Certified correlations of the spin-(2, 1) Heisenberg chain with biquadratic exchange

Each cell n ∈ ℤ has spins aₙ and bₙ of lengths 2 and 1 (ħ = 1), and

H = Σₙ [aₙ·bₙ + bₙ·aₙ₊₁ − 0.1 [(aₙ·bₙ)² + (bₙ·aₙ₊₁)²]].

Bound the mean of O = aₙ·bₙ₊₁, averaged over n, in every ground state, and then other correlations.

Bounds are rounded outwards (lower ones down, upper ones up). Widths come from the printed bounds.

The spectrum of O runs from −3 to 2. A matrix-product state of bond dimension χ = 48 has energy at most U = −6.3137 per cell. A ground state of H is a trial state for H + tΣₙO, so if that operator's energy is at least L(t), then t⟨O⟩ ≥ L(t) − U.

For t = 1, that operator is the sum of the translates of

K = 0.64 a₁·b₁ + 0.36 a₂·b₂ + b₁·a₂ − 0.04 (a₁·b₁)² − 0.06 (a₂·b₂)² − 0.1 (b₁·a₂)² + a₁·b₂.

The lowest sectors of K begin at −7.493 for total spin 1, −9.0863 for 2 and −6.540 for 3. So ⟨O⟩ ≥ (−9.087 + 6.3137)/1 ≥ −2.774.

For t = −0.25, take

K = 0.8 a₁·b₁ + 0.2 a₂·b₂ + b₁·a₂ − 0.08 (a₁·b₁)² − 0.02 (a₂·b₂)² − 0.1 (b₁·a₂)² − 0.25 a₁·b₂.

The lowest sectors of K begin at −6.0311 for total spin 2, −6.029 for 3 and −6.013 for 4. So ⟨O⟩ ≤ (−6.032 + 6.3137)/(−0.25) ≤ −1.126.

Averaged over translations, any state's density matrix on the consecutive sites a₁, b₁, a₂, b₂, a₃, b₃ (written a₁…b₃) has equal marginals on its first and last four spins. Minimizing the energy over all such matrices, at round values of t picked with hindsight from the optimization below, gives:

t | L(t) | ⟨O⟩
−0.5 | −5.883 | ≤ −0.861
−0.2 | −6.0314 | ≤ −1.411
−0.1 | −6.1744 | ≤ −1.393
0.1 | −6.5190 | ≥ −2.053
0.2 | −6.7026 | ≥ −1.945
0.5 | −7.291 | ≥ −1.955

With t optimized for each side, and shown rounded, the interval closes as follows. Each row rests on separate certificates, which are not printed. Widths are fractions of the operator's spectral range.

best cluster tried of each length, by L(0) | L(0) | best t (lower, upper) | ⟨O⟩ | width | time
a₁…b₂ | −6.454 | 1.279, −0.2007 | −2.768 to −1.172 | 32% | 0.09 s
a₁…a₃ | −6.380 | 0.438, −0.274 | −1.975 to −1.242 | 15% | 0.3 s
a₁…b₃ | −6.343 | 0.296, −0.1474 | −1.931 to −1.448 | 9.7% | 1 s

Without any U, a₁…b₃ allows −3 to 2; with U = −5.19999 (χ = 1), −2.707 to 1.217; with U = −6.171 (χ = 2), −2.192 to −0.831; with U = −6.3038 (χ = 4), −1.961 to −1.383.

The same method bounds other means. The last two columns, from the density matrix that gives L(0) and from the trial state, are uncertified.

operator | spectral range | proved on a₁…b₃ | width | at L(0) | trial state
aₙ·bₙ | 5 | −2.606 to −2.273 | 6.7% | −2.453 | −2.442
(aₙ·bₙ)² | 8 | 6.677 to 7.637 | 12% | 7.179 | 7.149
aₙ·aₙ₊₁ | 10 | 3.576 to 3.879 | 3.0% | 3.752 | 3.658
bₙ·bₙ₊₁ | 3 | 0.798 to 0.941 | 4.8% | 0.880 | 0.836
aₙ·bₙ₊₁ | 5 | −1.931 to −1.448 | 9.7% | −1.725 | −1.554
aₙ·aₙ₊₂ | 10 | 3.101 to 3.879 | 7.8% | 3.752 | 3.253
bₙ·bₙ₊₂ | 3 | 0.506 to 0.941 | 15% | 0.880 | 0.646

These averages over n have consequences. The spins aₙ and bₙ are entangled for at least some n, as −2.273 < −2, the limit for separable states.